Weighted clusters for the SU(3) Heisenberg model on the PtS net

SU(3) spins, each with three colours, sit on the infinite PtS net (square-planar and tetrahedral sites). Its 3D cell has four sites (A1, A2, B1, B2), and B1(0,1,0) is B1 shifted by (0,1,0) cells. Each cell's eight bonds are equivalent, with J = 1: A1–B1, A1–B1(0,1,0), A1–B2, A1–B2(0,1,0), A2–B1, A2–B1(1,0,0), A2–B2(0,0,−1), A2–B2(1,0,−1).
H = Σ J Pᵢⱼ counts each bond once. Pᵢⱼ swaps two sites' colours. Bound the ground-state energy per site, e.

Bounds are rounded outwards (lower ones down, upper ones up), and a tiny safety margin can shift even round values. Unless stated otherwise, gaps and percentages come from the printed numbers.

Let p be the mean of ⟨P⟩ over the bonds. Then e = 2p. The contents of Young diagrams with at most three rows show 4p ≥ −2 on a four-arm star (A1, B1, B2, B1(0,1,0), B2(0,1,0)). Multiplying by 0.5 gives e ≥ −1.0000.

Any state bounds e from above. These repeat a unit along the given cell vectors, perhaps with commuting or disjoint gates on top, so that interval arithmetic can evaluate them on the infinite lattice.
optimized unit | repeated by | e ≤
four unentangled spins | (1,0,0) (0,1,0) (0,0,1) | 10⁻⁶
one 9-site and one 7-site cluster | (2,0,0) (1,−2,0) (0,0,1) | −0.4129
one 9-site and one 7-site cluster joined by four 3-site gates | (2,0,0) (1,−2,0) (0,0,1) | −0.5435

For Anderson's cluster bound, spread one cell's total coupling, 8 for p, over the matching terms in a cluster, to make an operator W. Averaged over its symmetry copies, ⟨W⟩ = 4e in the ground state, so e ≥ λ/4 for its lowest eigenvalue λ. The weights can be tuned, and other terms added with weights that cancel over equivalent places, since neither changes that average. These are five of 38 clusters tried with tuned weights, each the best trade-off of bound and simplicity in its size range, except IV, picked as a weaker contrast:
I, a square: A1, B1, A1(0,−1,0), B2
II, a square with two of its eight neighbours: A1, B1, A1(0,−1,0), B2, A2, A2(−1,0,0)
III, a bond with its six neighbours and one further site: A1, B1, B2, A1(0,−1,0), B1(0,1,0), B2(0,1,0), A2, A2(−1,0,0), B2(0,0,−1)
IV, B1 with its four neighbours and four further sites: B1, A1, A2, A1(0,−1,0), A2(−1,0,0), B2(0,1,0), B2(0,−1,0), B2(1,0,−1), B2(−1,0,−1)
V, a bond with its six neighbours and three further sites: A1, B1, B2, A1(0,−1,0), B1(0,1,0), B2(0,1,0), A2, A2(−1,0,0), B2(0,0,−1), A1(0,1,0), B1(0,−1,0)

The table has certified lower bounds on e, with the number of free weights in brackets. The gap is from a row's best bound to the best trial state's energy, relative to 1.2102, that state's depth below the infinite-temperature energy 2/3.
cluster | sites | bonds | equal weights | tuned weights | added pair terms | added three-site terms | gap | seconds
I | 4 | 4 | −1.0001 | none free | none free | none free | 38% | <0.1
II | 6 | 6 | −1.1872 | −1.0001 (2) | −1.0001 (3) | −1.0001 (6) | 38% | 0.2
III | 9 | 10 | −1.0544 | −0.9369 (7) | −0.8918 (16) | −0.8714 (41) | 27% | 2
IV | 9 | 8 | −1.3471 | −1.0001 (1) | none free | none free | 38% | 0.5
V | 11 | 13 | −1.0282 | −0.9191 (10) | −0.8742 (27) | not run | 27% | 12
On III, tuned weights close 23% of the gap from −1.0544, added pair terms 8.8% and added three-site terms 4.0%.

Number the sites of V from 1 to 11. Each row's terms share its weight evenly.
for | terms | equal weight | mean in a ground state of that W | tuned weight
p | 1–2 | 8/13 | −0.404 | 1.5
p | 1–3 | 8/13 | −0.519 | 0.47
p | 1–5 | 8/13 | −0.497 | 0.9
p | 1–6 | 8/13 | −0.497 | 0.9
p | 2–4 | 8/13 | −0.407 | 0.71
p | 2–7, 2–8 | 16/13 | −0.116 | 2.02
p | 3–4 | 8/13 | −0.517 | 0.24
p | 4–11 | 8/13 | −0.993 | 0.16
p | 5–10 | 8/13 | −0.500 | 0.25
p | 6–10 | 8/13 | −0.500 | 0.26
p | 7–9, 8–9 | 16/13 | −0.809 | 0.59
Equal weights let p be −0.993 on 4–11 but −0.116 on the equivalent 2–7. Tuning gives these two terms the weights 0.16 and 1.0, and both means become −0.460 in a mixture of the tuned W's lowest states. For the Young diagrams [4,4,3], [5,4,2], [5,3,3], [6,3,2], [6,4,1], W's lowest levels are −3.6775, −3.6764, −3.6637, −3.4719, −3.3951, and no other sector goes below the least of them. With these rounded weights, interval Cholesky factorization proves W ≥ −3.6776, so e ≥ −0.9194. The table's −0.9191 comes from a separate certificate, with the weights tuned to seven decimals.

That optimum still tells apart operators that the lattice makes equivalent. Added terms equalize the sets (a), (b) and (c) in turn, each the best of up to four tried, using five of the 17 further free weights.
set | added terms | mean just before its turn | weight
(a) | P on 2–6 | 0.212 | 0.187
(a) | P on 3–5 | −0.308 | −0.138
(a) | P on 3–11 | −0.173 | −0.049
(b) | P on 2–5 | 0.198 | 0.067
(b) | P on 2–11 | 0.271 | 0.067
(b) | P on 3–6 | −0.588 | −0.134
(c) | P on 1–7, 1–8 | 0.231 | 0.207
(c) | P on 4–7, 4–8 | −0.067 | −0.207
The eleven earlier weights are now 1.386, 0.827, 0.81, 0.814, 0.965, 1.845, 0.302, 0.08, 0.235, 0.248, 0.488. With this rounding, W ≥ −3.5112, so e ≥ −0.8778, a gain of 0.0416. With unrounded weights, the three steps bring 35%, 44% and 21% of the gain. The table's −0.8742 comes from a separate certificate, with all 27 free weights tuned to seven decimals.

The best lower bound is the table's entry for III with added three-site terms, whose certificate isn't printed. So −0.8714 ≤ e ≤ −0.5435, which is 0.5435 to 0.8714 below the unentangled state's 0. Diagonalizing 8 sites with periods (1,1,0) (1,−1,0) (0,0,1) gives an uncertified −0.5000, which the upper bound rules out for the infinite lattice.